Ground state of 11 particles with the logarithmic repulsion −ln r on an open cylinder

11 identical classical particles lie on the cylinder ρ = 1, 0 ≤ z ≤ 4 (ρ is the distance from the z axis). Each of the 55 pairs adds v = −ln r, with r the straight-line distance. Enclose the lowest energy E₀ over all configurations.

Bounds are rounded outwards (lower ones down, upper ones up). Gaps come from the printed bounds.

The tangent in r² at r = 3.32 gives v ≥ −0.69997 − 0.045363r² (rounded outwards). All points lie in a ball of squared radius 5, so Σ_pairs r² ≤ 605, and E₀ ≥ −66.0. A regular 11-gon at ρ = 1 has the distances 0.563, 1.081, 1.511, 1.819, 1.98. Unrounded, they give v = 0.574, −0.0781, −0.413, −0.598, −0.683, so E₀ ≤ −13.1.

The best of 600 numerical descents (point group C2v), with its particles grouped by place on the meridian, and with distances and energies from the unrounded positions:
particles | ρ | z | azimuths φ (°) | nearest r | Σv within
5 | 1 | 0 | 0 72 140 208 281 | 1.12 to 1.18 | −4.0063
1 | 1 | 2 | 320 | 2.112 | 0
5 | 1 | 4 | 0 72 140 208 281 | 1.12 to 1.18 | −4.0063
Pairs between rows add −4.4436 (1 with 2), −36.0885 (1 with 3), −4.4436 (2 with 3). The total, verified and rounded up, gives E₀ ≤ −52.988.

Let K(x, x′) = Σ_m K_m(s, s′) cos m(φ − φ′), s being the place on the meridian. If each K_m is a positive semidefinite form in a few functions of s, then Σ_ij K, with i = j included, is a sum of squares. Subtracting it and sharing the one-body terms among the pairs gives E₀ ≥ 55 min [v − 2K(x, x′) + W(x) + W(x′)] with W = −K(x, x)/10. With functions adapted to the trial configuration above, a semidefinite program picks K at sampled positions, and the minimum is then bounded rigorously on small cells that cover all positions. Its dual, the relaxed optimum, is a pair distribution that no configuration need have. The table gives its (uncertified) particle count and mean z in zones cut midway between the rows above, omitting zones with under 0.01 and merging neighbours whose means nearly coincide. Gaps are relative to 11a|v′(a)| = 11.0, with a = 1.12 the median nearest distance.
functions for m = 0, 1, … | relaxed optimum | lower bound | gap | seconds
4 2 | 5 at ≈0, 1.01 at 2, 4.99 at 4 | −55.32 | 21% | 6.1
5 3 2 | 4.99 at ≈0, 1.01 at 2, 5 at 4 | −53.865 | 8.0% | 6.3
6 5 4 3 | 5.5 at ≈0, 5.5 at 4 | −53.089 | 0.92% | 5.9
9 7 7 5 4 1 | 5.5 at ≈0, 5.5 at 4 | −53.040 | 0.47% | 6.2
11 10 9 9 8 6 5 2 | 5.5 at ≈0, 5.5 at 4 | −53.037 | 0.45% | 8.4

A harmonic costs nothing on a thin ring where its own sum vanishes. On the trial's first row of 5, the unrounded angles give Σ_ij cos m(φ − φ′) = 0.04, 0.01, 0.02, 0.6, 22.92, 1.57, 0.03 for m = 1 to 7. Of the best kernel's gap of 0.049 (with shares from unrounded values), 17% is the trial's Σ_ij K, led by m = 4 (11%). Passing from sampled positions to whole cells loses under 1%, and the rest is pairs above the minimum.

The number n of particles with 1 < z < 3 is 1 in the trial and under 0.02 in the best kernel's relaxed optimum. Once n is fixed, pairs with two, one or no particles there can have separate minima. For n = 1 a new kernel gives 10 × (−0.95809) + 45 × (−0.96481) ≥ −52.998. One more kernel is made for n = 0 and one for n = 2 to 11 together (20 s in all), and each n takes the best bound from any kernel, the earlier ones included:
n | E, at least
0 | −53.037
1 | −52.998
2 | −52.561
3 | −51.941
4 to 11 | −51.319
Bounds above −52.988 rule out all but n = 0 and 1 for a ground state. In all, −53.037 ≤ E₀ ≤ −52.988, a gap of 0.45% against the tangent's 118%.